CH₃ torsion in thioacetyl chloride: the A–E splitting

The CH₃ group of thioacetyl chloride (SMILES CC(=S)Cl) turns about its C–C bond. In cm⁻¹, on 2π-periodic functions,

H = −5.33 d²/dφ² + V, V = 594(1 − cos 3φ)/2 − 7(1 − cos 6φ)/2.

V was fitted to MP2/def2-TZVPP energies along a relaxed scan, and F = 5.33 comes from the reduced moment of inertia; the rounded numbers define H.

H mixes the waves exp(imφ) only within a class of m modulo 3. Let E_A and E_E be the lowest levels for m ≡ 0 and m ≡ 1, and bound δ = E_E − E_A. All claims are about this model, not about experiment.

Bounds, including derived ones, are rounded outwards (lower ones down, upper ones up). Widths, ratios and the difference of two Ritz values come from the printed numbers.

With c = cos 3φ, V = 290 − 297c + 7c² ≥ 0. The positive function exp(bc) has local energy Hψ/ψ = V + 47.97(bc − b²(1 − c²)). At b = 1.6 that is 167.1968 − 220.248c + 129.8032c², least at c = 0.848, so by Barta's inequality both levels are at least 73.76.

In plane waves the diagonal is 5.33m² + 293.5, and m is coupled to m ± 3 by −148.5 and to m ± 6 by 1.75. For E_E keep the 5 waves m = −5, −2, 1, 4, 7, whose diagonal entries are 426.75, 314.82, 298.83, 378.78, 554.67. The lowest eigenvector of this block is about (0.246, 0.579, 0.662, 0.389, 0.120), and gives E_E ≤ 82.81.

Since V ≥ 0 and E_E ≤ 82.9, on the omitted waves H − E_E is at least the diagonal matrix 5.33m² − 82.9, which is 258.22 at m = −8, 450.1 at m = 10, 562.03 at m = −11 and 817.87 at m = 13, and larger beyond. Eliminating them (a Schur complement) therefore takes at most Σₘ H_am H_mb/(5.33m² − 82.9) from the block, as a matrix in a and b. The corners lose 148.5²/258.22 + 1.75²/562.03 = 85.406 at m = −5 and 148.5²/450.1 + 1.75²/817.87 = 48.998 at m = 7; the off-diagonal entries beside them lose −1.01 and −0.577, and the diagonal loses 0.0119 at m = −2 and 0.00680 at m = 4. With 75.63 subtracted from its diagonal, the lowered block has the positive pivots 265.7, 157.3, 84.83, 48.88, 0.51. So E_E ≥ 75.63.

Keeping more waves of least |m| in each class gives:

waves | E_A | E_E | δ | width/final δ | time
1 | ≤ 293.5 | ≤ 298.9 | no bound | – | <1 ms
3 | [−43, 107] | [−666, 111] | [−773, 154] | 800000 | 7 ms
5 | [77.61, 81.91] | [75.63, 82.81] | [−7, 6] | 11000 | 10 ms
7 | [79.64, 79.76] | [79.60, 79.82] | [−0.16, 0.18] | 290 | 30 ms
9 | [79.6743, 79.6757] | [79.6749, 79.6784] | [−0.0008, 0.0041] | 4.2 | 50 ms
11 | [79.6745877, 79.6745958] | [79.675747, 79.675773] | [0.001151, 0.001186] | 0.030 | 70 ms
13 | [79.674588943, 79.674588967] | [79.675751527, 79.675751618] | [0.00116256, 0.00116268] | 0.00010 | 100 ms

With 1 wave the omitted floor, 47.97 at |m| = 3, is not above the rounded upper bound 293.5, so E_A has no Schur bound. Barta's bound misses E_A by 5.9, or 5100 times δ, and the Schur bound overtakes it with 5 waves. The two levels' brackets separate with 11 waves. The difference of two Ritz values is no bound: with 9 waves it is 0.0027. For thioacetyl chloride the splitting is 34.852 to 34.857 MHz, 0.000218 of the free rotor's value 5.33 cm⁻¹.

Changing one thing at a time:

change | waves | E_A | δ | lower end/0.00116256
CD₃ (F = 2.72) | 19 | [57.495, 57.496] | [3.758×10⁻⁶, 3.759×10⁻⁶] | 0.00323
CT₃ (F = 1.86) | 21 | [47.746, 47.747] | [5.756×10⁻⁸, 5.757×10⁻⁸] | 4.95×10⁻⁵
cos 6φ term dropped | 15 | [81.282, 81.283] | [0.00109284, 0.00109285] | 0.940
coefficient 594 lowered to 500 | 13 | [72.584, 72.585] | [0.003248, 0.003249] | 2.79
coefficient 594 raised to 680 | 15 | [85.670, 85.671] | [0.0004822, 0.0004823] | 0.415

Without the term in cos 6φ H is Mathieu's operator with q = 594/47.97 ≈ 12.3827. The deep-well formula 287.82·√(2/π)·q^(3/4)·exp(−4√q) gives 0.001169, which is 1.07 times the certified 0.00109284.

Gaps and ratios use the printed bounds unless stated. Intermediate decimals and uncertified values are each rounded from full precision. The final splitting is the row with 13 waves.